Choosing moments to bound the energy of the dication of acepentalene in the Hubbard model

The neutral parent is C₁₀H₆, with the SMILES C1=CC2=C3C1=CC=C3C=C2. Its 10 carbons, numbered in that order, have one π orbital each, and the 12 bonds are 1–2–…–10, 1–5, 3–10 and 4–8. The Hamiltonian is H = −t Σ hᵢⱼ + U Σ nᵢ↑nᵢ↓, where hᵢⱼ = Σσ (c†ᵢσ cⱼσ + h.c.) hops along a bond. Here t = 1 and U = 2, so energies are in units of t.

E₀ is the lowest energy of this finite lattice model with eight π electrons. Which of 10 families of constraints raise a lower bound on it most?

Bounds are rounded outwards (lower ones down, upper ones up). Unless stated otherwise, gaps and percentages come from the printed numbers.

The Hückel levels are −2.514, −1.532 (twice), −0.572, −0.347 (twice), 1, 1.879 (twice) and 2.086, so eight free electrons close a shell below a gap of 0.225, at a total of −12.30. With the interaction, the best determinant found, with Sᶻ = 1, gives E₀ ≤ −9.155, and a Lanczos vector of spin 1 over 44,100 determinants gives E₀ ≤ −9.621. Their difference, 0.466, serves as the correlation energy.

A ground state makes the matrix ⟨A†B⟩ positive semidefinite for A, B in any list of operators, and has ⟨A†(Σnᵢ − 8)⟩ = 0, so the least ⟨H⟩ under these conditions is a lower bound. The first list has 1, cᵢσ, nᵢ, nᵢ↑nᵢ↓, cᵢ↑cᵢ↓, the spins Sᵢ and their adjoints. Averaging over spin rotations and the six permutations of the atoms that preserve H leaves 72 unknown moments, and the bound is −12.200. No state has the optimal moments found. They make atom 4 empty, single and double with probabilities p₀ = 0.000, p₁ = 1.000 and p₂ = 0.000, for which Cauchy–Schwarz limits √(⟨h₃₄⟩² + ⟨h₄₅⟩² + ⟨h₄₈⟩²) to √(8p₁)(√p₀ + √p₂) = 0.00, yet they have √(0.994² + 0.994² + 0.994²) = 1.72.

At atom 3 the equations of motion are
  [c₃↑, H] = −c₂↑ − c₄↑ − c₁₀↑ + 2n₃↓c₃↑,
  [n₃↓c₃↑, H] = 2n₃↓c₃↑ − (n₃↓c₂↑ − S⁻₃c₂↓ + c†₂↓c₃↑c₃↓) − (n₃↓c₄↑ − S⁻₃c₄↓ + c†₄↓c₃↑c₃↓) − (n₃↓c₁₀↑ − S⁻₃c₁₀↓ + c†₁₀↓c₃↑c₃↓).
They suggest some of these 10 candidates, each taken together with adjoints, spin-rotated images and i ↔ j:
- Hubbard operators: nᵢ↓cᵢ↑ on the 10 atoms
- bond hops: c†ᵢσ cⱼσ′ on the 12 bonds
- spin-dressed electrons: Sᶻᵢcⱼ↑ + S⁻ᵢcⱼ↓ on the 12 bonds
- charge-dressed electrons: nᵢcⱼ↑ on the 12 bonds
- spin twists: Sᵢ×Sⱼ on the 12 bonds
- spin-dressed Hubbard operators: Sᶻᵢ(nⱼ↓ − ½)cⱼ↑ + S⁻ᵢ(nⱼ↑ − ½)cⱼ↓ on the 12 bonds
- distant spin dressings: Sᶻᵢcₖ↑ + S⁻ᵢcₖ↓ on the 18 pairs i, k two bonds apart
- distant pairs: cᵢσ cₖσ′ on the 18 pairs i, k two bonds apart
- three-site operators: the spin-½ parts of c†cc, one factor per atom, on the 18 connected triples
- three-site density matrices: ρ ⪰ 0 on the 18 connected triples

Each round tries every candidate left. The table gives the share of the remaining gap that it closes, and the best is kept. A row ends when its family is kept. We stop after five rounds. Figures for sets whose bounds aren't printed use unrounded values.

candidate | round 1 | round 2 | round 3 | round 4 | round 5
Hubbard operators | 63%
bond hops | 37% | 0% | 1% | <0.1% | 2%
spin-dressed electrons | 0% | 47%
charge-dressed electrons | 8% | 12% | 3% | 5% | 17%
spin twists | 0% | 0% | 0.2% | 0% | 0%
spin-dressed Hubbard operators | 0% | 5% | 10% | 7% | 11%
distant spin dressings | 0% | 43% | 37%
distant pairs | 0.3% | 0% | 1% | 0% | 1%
three-site operators | 0% | 7% | 22% | 21%
three-site density matrices | 46% | 20% | 9% | 6% | 9%

round | added | moments | largest block | seconds for the kept set | E₀ ≥ | gap/correlation energy
1 | Hubbard operators | 98 | 12 | 0.06 | −10.574 | 205%
2 | spin-dressed electrons | 209 | 25 | 0.2 | −10.126 | 108%
3 | distant spin dressings | 501 | 43 | 1.1 | −9.939 | 68%
4 | three-site operators | 2119 | 97 | 43 | −9.873 | 54%
5 | charge-dressed electrons | 2529 | 110 | 64 | −9.831 | 45%

The spin-dressed electrons work together with the Hubbard operators: they raise the bound by under 0.001 in round 1, but by 0.448 in round 2. Once the Hubbard operators are in, the gain from three-site density matrices falls from 1.190 to 0.190. Leaving one family out of the final set multiplies its gap by 3.2 (Hubbard operators), 1.81 (spin-dressed electrons), 1.45 (distant spin dressings), 1.44 (three-site operators) and 1.20 (charge-dressed electrons).

Here are some uncertified moments of the optima found, beside the symmetry-averaged trial state's. Spin correlations are left out where the energy needn't fix them yet.

moment | round 1 | round 2 | round 5 | trial state
⟨n₁⟩ | 0.784 | 0.783 | 0.780 | 0.781
⟨n₃⟩ | 0.817 | 0.815 | 0.823 | 0.825
⟨n₄⟩ | 0.845 | 0.857 | 0.850 | 0.838
⟨n₁↑n₁↓⟩ | 0.051 | 0.069 | 0.077 | 0.090
⟨n₃↑n₃↓⟩ | 0.072 | 0.093 | 0.107 | 0.119
⟨n₄↑n₄↓⟩ | 0.049 | 0.089 | 0.092 | 0.087
⟨h₁₂⟩ | 1.145 | 1.123 | 1.079 | 1.101
⟨h₁₅⟩ | 0.967 | 0.974 | 0.984 | 0.991
⟨h₃₄⟩ | 0.827 | 0.826 | 0.812 | 0.780
⟨S₁·S₂⟩ | – | −0.191 | −0.156 | −0.158
⟨S₁·S₅⟩ | – | −0.145 | −0.128 | −0.129
⟨S₃·S₄⟩ | – | −0.108 | −0.082 | −0.066

The mean occupations per one-electron orbital, each rounded on its own, are:

level | round 1 | round 2 | round 5 | trial state
−2.514 | 1.971 | 1.962 | 1.954 | 1.961
−1.532 | 1.896 | 1.929 | 1.925 | 1.932
−0.572 | 1.032 | 1.097 | 1.031 | 0.997
−0.347 | 0.584 | 0.504 | 0.528 | 0.528
1.000 | 0.029 | 0.024 | 0.020 | 0.041
1.879 | 0.0001 | 0.017 | 0.034 | 0.030
2.086 | 0.008 | 0.019 | 0.020 | 0.022

With the multipliers checked in interval arithmetic, the families kept give −9.831 ≤ E₀ ≤ −9.621. For other values of U, here is the bracket with the first list and Hubbard operators, and the share of it that one more family closes.

U | 1 | 4 | 8 | 16
E₀ ≤ | −10.800 | −8.059 | −6.491 | −5.431
E₀ ≥ | −11.240 | −9.704 | −8.860 | −8.247
bond hops | 0% | <0.1% | 0% | 0%
spin-dressed electrons | 50% | 50% | 54% | 56%
charge-dressed electrons | 11% | 17% | 25% | 35%
spin twists | 0% | 0% | 0% | 0%
spin-dressed Hubbard operators | 2% | 10% | 21% | 35%
distant spin dressings | 51% | 36% | 29% | 24%
distant pairs | 0% | 0% | 0% | 0%
three-site operators | 8% | 7% | 6% | 6%
three-site density matrices | 16% | 32% | 48% | 65%